# Decoupling the two spins with squares of Cholesky vectors: one C–O σ bond and two lone pairs of methyloxirane with its C3–O bond stretched to 1.60 Å

Methyloxirane (C₃H₆O, SMILES CC1CO1, with its heavy atoms numbered from the left), with its C3–O bond stretched from 1.40 to 1.60 Å. We keep 6 electrons in 4 localized RHF/6-31G orbitals, and freeze the other 26. Filled in the mean field: 1 = σ(C3–O), 2 = s(O), 3 = p(O). Empty: 4 = σ*(C3–O). The exchange integrals (pq|pq) listed below are rounded up, to keep the repulsion positive.

H = Σ h_pq E_pq + ½ Σ (pq|rs) (E_pq E_rs − δ_qr E_ps), where E_pq = a†_p↑ a_q↑ + a†_p↓ a_q↓. It is defined by these rounded integrals, in units of 5 millihartree, with h_pq = h_qp and (pq|rs) = (qp|rs) = (rs|pq). Any others are zero.
h11 = −693, h22 = −844, h33 = −747, h44 = −506, h12 = −39, h14 = 153, h24 = 3
(11|11) = 124, (11|22) = 119, (11|33) = 117, (11|44) = 112, (22|22) = 172, (22|33) = 146, (22|44) = 98, (33|33) = 153, (33|44) = 99, (44|44) = 120
(12|12) = 16, (13|13) = 6, (14|14) = 33, (23|23) = 25, (24|24) = 10, (34|34) = 4
(11|12) = 9, (11|14) = −18, (11|24) = −7, (22|12) = 1, (22|14) = −40, (22|24) = 6, (33|12) = 4, (33|14) = −35, (44|12) = 5, (44|14) = 1, (44|24) = −8
(12|14) = −2, (12|24) = −11, (13|23) = 3, (13|34) = −4, (14|24) = −3, (23|34) = −3

Proved bounds are rounded outwards, and the gaps between them come from the printed numbers. Means, estimates and other approximate numbers below are rounded one at a time, so a list of them can miss its exact total in the last digit, and one that shows as zero may just be small. The bounds and gains that are used to compare choices come from unrounded coefficients, so a proof with rounded ones can differ from them. Choices that are combined are tuned again together, so their gains do not simply add.

The aim is to bound the lowest energy E of 6 electrons from below. Every level has a state with three electrons of each spin. One spin then has 4 states, against 16 for both together. So the plan is to pay for the repulsion between opposite spins with squares, and to solve what is left for each spin exactly.

## A trial state

H is small enough to diagonalize numerically, so we use the ground state and its energy to choose a short trial state, allowing up to seven configurations and 26 determinants in all. For an upper bound, mix these configurations, where |↑↓22⟩ means a†_1↑ a†_2↓ a†_3↑ a†_3↓ a†_4↑ a†_4↓ acting on the vacuum, and so on:
φ1 = |2220⟩
φ2 = |0222⟩
φ3 = |↑↓22⟩ − |↓↑22⟩
φ4 = |2022⟩
φ5 = |↑22↓⟩ − |↓22↑⟩
The determinant |2220⟩ has the energy −2·693 − 2·844 − 2·747 + 124 + 172 + 153 + 4·119 + 4·117 + 4·146 − 2·16 − 2·6 − 2·25 = −2685. By the Slater–Condon rules, the lower triangle of ⟨φi|H + 2685|φj⟩ is
φ1: 0
φ2: 33, 230
φ3: 6, −40, 620
φ4: 10, 16, −24, 416
φ5: 0, 38, −2, 22, 276
Take ψ = 50 φ1 − 7 φ2 − φ3 − φ4 + φ5. Then ⟨ψ|H + 2685|ψ⟩ = −13074 and ⟨ψ|ψ⟩ = 2554, so E ≤ −2685 − 13074/2554 ≤ −2690.11.

## The repulsion between the spins

For one spin, let δn1 be the occupation of orbital 1 less its value in φ1, let T12 = a†_1 a_2 + a†_2 a_1, and so on, and let X_pq be δn_p for p = q and T_pq for p < q. Then
H = −1213 + H↑ + H↓ + C, with C = Σ (pq|rs) X_pq↑ X_rs↓.
Here H↑ has all the terms that act only on up electrons, along with the mean field of the down electrons in φ1, and likewise H↓. Eliminate δn4, since the δn add up to zero, and factorize C by Cholesky's method, each time taking the largest remaining diagonal element among the T that excite φ1. With the vectors rounded, and their weights lowered to keep the rest positive,
C = 32.8 L1↑ L1↓ + 9.6 L2↑ L2↓ + 3.9 L3↑ L3↓ + C′
L1 = T14 − 0.58 δn1 − 1.24 δn2 − 1.09 δn3 − 0.06 T12 − 0.09 T24
L2 = T24 − 0.07 δn1 + 1.06 δn2 + 0.49 δn3 − 1.15 T12
L3 = T34 − T13 − 0.75 T23
Exact elimination shows that the matrix of C′ is positive too, so C′ is a sum of more such terms.

## The plain squares

The square (L↑ + L↓)² shows that L↑ L↓ ≥ −½ L↑² − ½ L↓². Using this for every term cancels the repulsion within each spin too, and leaves each spin the one-electron operator
F = −759.5 − 62.5 δn1 − 81.5 δn2 − 9 δn3 + 28.5 δn4 − 16 T12 − 17 T14 + 4.5 T24
Its lowest eigenvalue, rounded down and checked in exact arithmetic, gives Onsager's bound, E ≥ −1213 − 2·763.05 = −2739.1, which is about 48.99 below the upper bound. In φ1, each T_ia from a filled to an empty orbital has ⟨T_ia²⟩ = 1, so these squares have the mean Σ (ia|ia) = 33 + 10 + 4 = 47.

## Squares that nearly vanish

Let A be the anti-Hermitian partner of L, with a†_i a_a − a†_a a_i in place of each such T_ia, and no other terms. Then L + A annihilates φ1. For any w > 0 and any y,
w |L↑ + y A↑ + L↓/4w|² = ½ L↑ L↓ + w |L↑ + y A↑|² + L↓²/16w,
where |B|² = B†B, and the same square with the spins exchanged pays for the other half. The plain square has w = ¼ and y = 0. With y near 1, a larger w lowers φ1 less, but lowers the state that L excites more. Suppose that L has the weight K, and that the state excited by its first T lies Δ above φ1 in F. If nothing else mattered, the best values would be w = √(Δ² + K²)/4K and y = Δ/√(Δ² + K²), and would raise the bound by K + Δ − √(Δ² + K²).

That estimate takes each vector alone, and ignores all other states and terms. The last column is what each really adds to those above it, with every w and y tuned (computed, not proved).

| vector | K | Δ | estimated w | estimated gain | computed gain |
| --- | --- | --- | --- | --- | --- |
| L1 | 32.8 | 91 | 0.7 | 27.07 | 22.91 |
| L2 | 9.6 | 110 | 2.9 | 9.18 | 14.77 |
| L3 | 3.9 | 37.5 | 2.4 | 3.70 | 4.07 |

Treat L1, L2 and L3, and keep the plain squares for the rest. Each spin is then left with the matrix F − Σ K (w |L + y A|² + L²/16w − ½ L²). Rounding can spoil the best w and y, so for a proof we tune them three times, with different safety margins, and keep the best rounded set.
Tuning gives (w, y) = (0.49, 0.98) for L1, (w, y) = (0.81, 1.3) for L2 and (w, y) = (0.78, 1.1) for L3. With one spin's occupations written in a row, the diagonal elements of its matrix are then about
1110: −742.2, 1101: −741.4, 1011: −702.8, 0111: −726.9
Its lowest eigenvector has a weight of about 1.00 on the mean field, and its lowest eigenvalue is at least −742.28. So E ≥ −1213 − 2·742.28 = −2697.56.

The lower bound is at most 7.45 below the upper bound. Evaluating each nonnegative part in ψ shows where that slack lies.

| part | slack |
| --- | --- |
| the squares for L1 | 2.32 |
| the squares for L2 | 3.07 |
| the squares for L3 | 0.78 |
| the plain squares for the rest of C | 0.84 |
| each spin's matrix, above its lowest eigenvalue | 0.43 |
| rounding of the total and of the rows above | 0.01 |

## Recentring

Each spin can now move away from the mean field without paying for the repulsion between the two spins' displacements. To make it pay, measure each X from a new centre x. Then
C = Σ (pq|rs) [(X↑ − x)_pq (X↓ − x)_rs + x_pq (X↑ + X↓ − x)_rs].
Treat the first term as before, with the same A, and give each spin its own linear term and half of the constant. The best centres are the means of the X in the lowest state, or mixture of states, that results.

In the present eigenvector, the largest means are about 0.03 for T14 and 0.05 for T24. A numerical search leads to the centres −0.04 for δn1, −0.01 for δn2, −0.01 for δn3, 0.06 for δn4, 0.03 for T12, 0.02 for T14 and 0.01 for T24.
Tuning gives (w, y) = (0.6, 0.91) for L1, (w, y) = (0.75, 0.93) for L2 and (w, y) = (1.04, 0.96) for L3. With one spin's occupations written in a row, the diagonal elements of its matrix are then about
1110: −741.1, 1101: −741.1, 1011: −683.9, 0111: −732.7
Its lowest eigenvector has a weight of about 0.74 on the mean field, and its lowest eigenvalue is at least −741.16. So E ≥ −1213 − 2·741.16 = −2695.32.

The lower bound is at most 5.21 below the upper bound. Evaluating each nonnegative part in ψ shows where that slack lies.

| part | slack |
| --- | --- |
| the squares for L1 | 1.37 |
| the squares for L2 | 2.07 |
| the squares for L3 | 0.63 |
| the plain squares for the rest of C | 0.86 |
| each spin's matrix, above its lowest eigenvalue | 0.27 |
| rounding of the total and of the rows above | 0.01 |

## Result

So −2695.32 ≤ E ≤ −2690.11 is proved for this Hamiltonian. The window is 5.21 wide (about 26 millihartree), against the 5.11 by which the upper bound lies below the mean-field determinant. Diagonalizing in floating point gives E ≈ −2690.18, which isn't part of the proof.